Frustrating spins 3/2 on a 5-site fragment of the triangular lattice

All 5 sites have spin s = 3/2. H = Σ J Sᵢ·Sⱼ over 6 bonds:
J = 2 on 2–3, 3–4
J = 1 on 1–2, 3–5
J = x on 2–4, 4–5
As x rises from 0, bound the first point x* at which the ground state's total spin changes.

Bounds are rounded outwards (lower ones down, upper ones up), and the intercepts and slopes of the states' lines are rounded up. Percentages come from the printed bounds.

Write H = A + xB. For x ≤ 0, Lieb–Mattis applies to the sublattices {1,3} and {2,4,5}, of spins 2×3/2 = 3 and 3×3/2 = 9/2, so S = 3/2. Let E be the lowest energy with S = 3/2, and F that of the other 7 sectors. Certified diagonalization (<0.1 s) gives, at x = 0:
S | multiplets | energy ≥ | slope ⟨B⟩ ≤
1/2 | 20 | −14.964 | 1.329
3/2 | 34 | −16.855 | 4.336
5/2 | 36 | −16.025 | 4.218
7/2 | 30 | −14.565 | 4.205
9/2 | 20 | −12.123 | 4.408
The 3 sectors left out have energy ≥ −5.557.

Split B into solvable pieces, with S(…) summing spins:
  S₄·S(2,5) ≥ −(3/2)×(3 + 1) = −6
So B ≥ −6. By Weyl, F ≥ −16.025 − 6x while E's state at x = 0 gives E ≤ −16.854 + 4.336x, so x* ≥ 0.829/10.336 ≥ 0.0802.

E and F are concave, so they lie above their chords and below their states' lines ⟨A⟩ + x⟨B⟩. The spin holds while one of E's lines is under F's chords, and has changed once one of F's lines is under E's chords. A coarse scan first finds the spin changed at x = 1, so start there.
x = 1: E ≥ −14.123 with line −12.112 − 2.009x, and F ≥ −14.774 (S = 1/2) with line −11.741 − 3.031x.
  −16.854 + 4.336x minus F's chord is −0.829 at 0 and 2.256 at 1, so x* ≥ 1×0.829/3.085 ≥ 0.26.
  −11.741 − 3.031x minus E's chord is 5.114 at 0 and −0.649 at 1, so x* ≤ 1×5.114/5.763 ≤ 0.89.
x = 0.5: E ≥ −14.714 with line −16.817 + 4.207x, and F ≥ −14.547 (S = 1/2) with line −14.746 + 0.401x.
  [0, 0.5] is safe: at worst, at 0.5, −14.713 < −14.547.
  −16.817 + 4.207x minus F's chord is −0.1665 at 0.5 and 2.164 at 1, so x* ≥ 0.5 + 0.5×0.1665/2.3305 ≥ 0.53.
  −14.746 + 0.401x minus E's chord is 0.1685 at 0.5 and −0.222 at 1, so x* ≤ 0.5 + 0.5×0.1685/0.3905 ≤ 0.72.
x = 0.6: E ≥ −14.296 with line −16.79 + 4.159x, and F ≥ −14.514 (S = 1/2) with line −14.668 + 0.258x.
  −16.817 + 4.207x minus F's chord is −0.1665 at 0.5 and 0.2212 at 0.6, so x* ≥ 0.5 + 0.1×0.1665/0.3877 ≥ 0.5429.
  −14.746 + 0.401x minus E's chord is 0.1685 at 0.5 and −0.2094 at 0.6, so x* ≤ 0.5 + 0.1×0.1685/0.3779 ≤ 0.5446.
x = 0.544: E ≥ −14.5291 with line −16.8071 + 4.1878x, and F ≥ −14.5303 (S = 1/2) with line −14.7131 + 0.3363x.
  −16.8071 + 4.1878x minus F's chord is −0.1662 at 0.5 and 0.0013632 at 0.544, so x* ≥ 0.5 + 0.044×0.1662/0.1675632 ≥ 0.5436.
  −14.7131 + 0.3363x minus E's chord is 0.16905 at 0.5 and −0.0010528 at 0.544, so x* ≤ 0.5 + 0.044×0.16905/0.1701028 ≤ 0.5438.

So 0.5436 ≤ x* ≤ 0.5438. The width is 0.037% of the lower end, and Weyl's bound reached 15% of that end. To first order in x, S = 1/2 would cross at (−14.964 + 16.855)/(4.336 − 1.329) ≈ 0.629. Classical spins start to cant near 0.553. Further diagonalization finds a ground state with S = 1/2 at x = 0.545, 1, 1.5 and 2; S = 3/2 at x = 3, 5 and 10.